Replacing the long-range repulsion in a C₁₂H₁₂ non-Kekulé diradical with one square by a short-range lower bound

The molecule is C₁₂H₁₂, with the SMILES [CH2]C=C1C=C(C=C)C1=CC([CH2])=C. Its 12 carbons, numbered in that order, have one π orbital each, and the 12 bonds are 1–2–…–7, 8–9–10–11, 3–8, 5–8 and 10–12. The Hamiltonian is H = −t Σ hᵢⱼ + U Σ nᵢ↑nᵢ↓ + Σ Vᵢⱼ(nᵢ − 1)(nⱼ − 1), where hᵢⱼ = Σσ (c†ᵢσ cⱼσ + h.c.) hops along a bond. Here t = 2.4 eV and U = 11.26 eV. The geometry is idealized as flat, with bonds of 1.4 Å, regular rings, radial bonds from the rings and 120° angles in the chains; 1–2–3–8, 8–5–6–7, 3–8–9–10 and 8–9–10–12 are trans. The last sum has each pair of atoms once. At r Å apart, Vᵢⱼ is Ohno's form U/√(1 + (Ur/14.4)²) rounded to 0.01 eV, which at the shortest distances gives 7.59 eV at 1.40 Å, 6.11 eV at 1.98 Å and 5.31 eV at 2.39 Å.

E₀ is the lowest energy of this finite Pariser–Parr–Pople model with 12 π electrons. How much of the repulsion can a short-range model keep, while staying below it as an operator?

Bounds are rounded outwards (lower ones down, upper ones up), and the uniform repulsion W is rounded down. Errors come from the printed numbers.

Up to one-body terms the repulsion is ½Σᵢⱼ Vᵢⱼnᵢnⱼ, with Vᵢᵢ = U. Some of its rows are:
atom 1: 11.26, 7.59, 5.25, 4.30, 3.24, 2.50, 2.28, 3.60, 2.93, 2.32, 2.15, 1.98
atom 2: 7.59, 11.26, 7.59, 4.99, 3.98, 2.91, 2.50, 4.99, 3.98, 2.93, 2.61, 2.44
atom 3: 5.25, 7.59, 11.26, 7.59, 6.11, 3.98, 3.24, 7.59, 4.99, 3.60, 3.30, 2.79
atom 4: 4.30, 4.99, 7.59, 11.26, 7.59, 4.99, 4.30, 6.11, 3.98, 3.24, 3.31, 2.50
atom 5: 3.24, 3.98, 6.11, 7.59, 11.26, 7.59, 5.25, 7.59, 4.99, 4.30, 4.70, 3.08
atom 6: 2.50, 2.91, 3.98, 4.99, 7.59, 11.26, 7.59, 4.99, 3.98, 4.06, 5.31, 2.99

Put xᵢ = nᵢ − 1, so that Σxᵢ = 0; all eigenvalues below are on such neutral vectors. If V − W is positive semidefinite on them, dropping ½x·(V − W)x can only lower the energy. This is Onsager's argument, and it leaves the repulsion W and a one-body potential. The simpler model's ground state, tried in the full H, also gives an upper bound. A uniform on-site W can be as large as V's least eigenvalue, 1.625 eV, whose charge pattern is (0.08, −0.21, 0.43, −0.31, 0.45, −0.23, 0.08, −0.51, 0.29, −0.20, 0.10, 0.04). With W = 1.62 eV, the dropped term's mean in H's numerical ground state is spread over V's eigenvectors as follows.

eigenvalue v | ⟨x²⟩ along it | ½(v − 1.62)⟨x²⟩
1.625 | 0.6520 | 0.002
2.244 | 0.5714 | 0.178
2.410 | 0.5762 | 0.228
3.106 | 0.5373 | 0.399
4.024 | 0.4520 | 0.543
4.627 | 0.3801 | 0.571
5.847 | 0.2547 | 0.538
6.306 | 0.2186 | 0.512
10.500 | 0.1354 | 0.601
14.891 | 0.0761 | 0.505
18.622 | 0.0551 | 0.468

A small semidefinite program then chooses, for each of three ranges, a W that is positive semidefinite on neutral vectors and makes that mean nearly least, and V − W ⪰ 0 is checked exactly after rounding. The longest-ranged W is not shown. The table has each entry where some W isn't 0.

atom or pair | V | W on-site | W up to one bond
1 | 11.26 | 5.20 | 6.66
2 | 11.26 | 1.03 | 5.31
3 | 11.26 | 1.68 | 3.22
4 | 11.26 | 1.49 | 4.43
5 | 11.26 | 1.89 | 3.65
6 | 11.26 | 0.54 | 3.88
7 | 11.26 | 5.52 | 6.24
8 | 11.26 | 0.45 | 2.80
9 | 11.26 | 3.31 | 4.46
10 | 11.26 | 0.63 | 4.29
11 | 11.26 | 4.67 | 4.77
12 | 11.26 | 5.38 | 5.06
1–2 | 7.59 | 0 | 2.54
2–3 | 7.59 | 0 | 1.24
3–4 | 7.59 | 0 | 0.81
3–8 | 7.59 | 0 | 0.53
4–5 | 7.59 | 0 | 1.06
5–6 | 7.59 | 0 | 1.05
5–8 | 7.59 | 0 | 0.64
6–7 | 7.59 | 0 | 1.74
8–9 | 7.59 | 0 | 0.98
9–10 | 7.59 | 0 | 1.34
10–11 | 7.59 | 0 | 1.45
10–12 | 7.59 | 0 | 1.37

Each interacting model's energy is certified by Barta's inequality in Lieb's cone of spin-reflection-positive states, in about 7.9 s. The best determinant found, with Sᶻ = 1, gives −22.486 eV, which is 1.387 eV above the last row's upper bound. Errors are measured from that bound, as shares of this correlation energy.

W | largest eigenvalue of V − W | dropped term's mean in H's state | Σ⟨nᵢ↑nᵢ↓⟩ in the simpler model | E₀ ≥ | E₀ ≤ | lower bound's error
none (Hartree) | 18.62 | 7.713 | degenerate | −33.671 | – | 706%
uniform on-site | 17.00 | 4.545 | 2.48 | −29.381 | −22.593 | 397%
on-site | 15.96 | 3.133 | 2.26 | −27.640 | −23.014 | 272%
up to one bond | 11.60 | 1.466 | 2.12 | −25.507 | −23.666 | 118%
up to two bonds | 7.31 | 0.807 | 2.04 | −24.735 | −23.809 | 62%
all of V | 0.00 | 0.000 | 1.95 | −23.874 | −23.873 | –

Cutting V off in the fluctuations x, while keeping the one-body potential, isn't safe. Taking U alone or U and the bonds' Vᵢⱼ as W leaves least eigenvalues of −9.64 and −11.05 eV in V − W, and gives energies of about −13.959 and −31.453 eV, the first of which is above E₀.